A one-dimensional cluster A₂B₂ with contact forces

The real line holds two bosons A of mass 3 and two bosons B of mass 5. H = Σpᵢ²/2mᵢ + Σgᵢⱼδ(xᵢ − xⱼ) over six pairs (ħ = 1), where g(AA) = 1, g(AB) = −2 and g(BB) = 0. Is A₂B₂ stable, and where is the bottom E of its spectrum?

Decimal bounds, including those on the margin of stability, are rounded outwards (lower ones down, upper ones up). Percentages come from the printed bounds.

A pair of reduced mass μ has the cusp exp(−κ|x|), with κ = −μg: κ(AA) = −1 × 3/2 = −3/2, κ(AB) = 2 × 15/8 = 15/4 and κ(BB) = 0 × 5/2 = 0. So AB is bound at −½ × 15/4 × 2 = −15/4.

Hall–Post: the internal kinetic energy is the sum of the pairs' relative ones with weights (mᵢ + mⱼ)/16, and each weight divides that pair's energy. Dropping the AA repulsion leaves E ≥ −4 × (15/4)/(1/2) = −30.

Barta: E is at least the least Hψ/ψ of any positive ψ. The product ψ of the six cusps cancels every δ, and decays in each gap at the rate a = Σκ of the pairs spanning it. With vᵢ = −∂ᵢ ln ψ/mᵢ, the four orderings up to reflection have
ordering | a | v | Hψ/ψ = −Σ½mv² | probability
AABB | 6, 15, 15/2 | −2, −3, 3/2, 3/2 | −6 − 27/2 − 45/8 − 45/8 = −123/4 | 16/97
ABAB | 6, 6, 15/2 | −2, 0, −1/2, 3/2 | −6 − 3/8 − 45/8 = −12 | 40/97
ABBA | 6, 6, 6 | −2, 0, 0, 2 | −6 − 6 = −12 | 25/97
BAAB | 15/2, 6, 15/2 | −3/2, 1/2, −1/2, 3/2 | −45/8 − 3/8 − 3/8 − 45/8 = −12 | 16/97
The least value, in AABB, proves E ≥ −123/4 = −30.7500. The probabilities go as 1/Πa, halved for ABBA and BAAB with no separate mirror image, and averaging gives E ≤ −1464/97 ≤ −15.0927.

The v need not be a gradient. Squaring ∂ᵢ + mᵢvᵢ proves E ≥ −max Σ½mv² whenever the separation speeds of two neighbours, before and after their exchange, add up to at least −2g: −2 for AA, 4 for AB and 0 for BB. The optimum rounds to this, with v reversed and negated in mirror images.
ordering | v | Σ½mv²
AABB | −1.3, −2.3, 1.08, 1.08 | 16.302
ABAB | −2.25, −0.51, 0.11, 1.78 | 16.18315
ABBA | −2.33, 0, 0, 2.33 | 16.2867
BAAB | −1.76, 0.5, −0.5, 1.76 | 16.238
In ABAB, for instance, AB has 1.74 + 2.26 = 4 with BAAB, BA has 0.62 + 3.38 = 4 with AABB and AB has 1.67 + 2.33 = 4 with ABBA. Hence E ≥ −16.302.

For an upper bound, let the rate in a gap depend freely on the two groups that it separates: a = 6.3 for A–AB₂, 8 for B–A₂B, 13.4 for A₂–B₂ and 7.4 for AB–AB.
ordering | probability, rounded to sum to 1 | v | Σ½mv² | contacts Σga
AABB | 0.2140 | −2.1, −71/30, 1.08, 1.6 | 24.33 | 6.3 − 26.8 = −20.5
ABAB | 0.3874 | −2.1, −0.22, −0.2, 1.6 | 13.20 | −12.6 − 14.8 − 16 = −43.4
ABBA | 0.2460 | −2.1, −0.22, 0.22, 2.1 | 13.47 | −12.6 − 12.6 = −25.2
BAAB | 0.1526 | −1.6, 0.2, −0.2, 1.6 | 12.92 | −16 + 7.4 − 16 = −24.6
The unrounded entries give E ≤ −15.5498, and sums of 3, 8 and 24 such functions, with identical particles told apart and then symmetrized, give −15.6382, −15.7592 and −15.8008 (1.5 s).

Against E ≤ −15.8008, relative gaps are 90% for Hall–Post, 95% for Barta and 2.8% for the unrounded v, whose bound is −16.2489 (10 ms). Dropping the AA repulsion lowers that to −18.872. Uncertified, the optimum's multipliers (and the trial state) give probability 0.347 (0.389) to ABAB, 0.299 (0.245) to AABB and 0.222 (0.228) to ABBA, the trial state's three likeliest orderings, while ⟨δ⟩ is 2.13 (2.38) for AA, 4.33 (4.25) for AB and 3.16 (3.43) for BB.

The same bound on the fragments gives thresholds of at least −8.4241 for A + AB₂, −15/2 for AB + AB, at least −6.4133 for B + A₂B and 0 for A₂ + B₂. So A₂B₂ is stable, by at least 7.3767, or about 47% of |E|.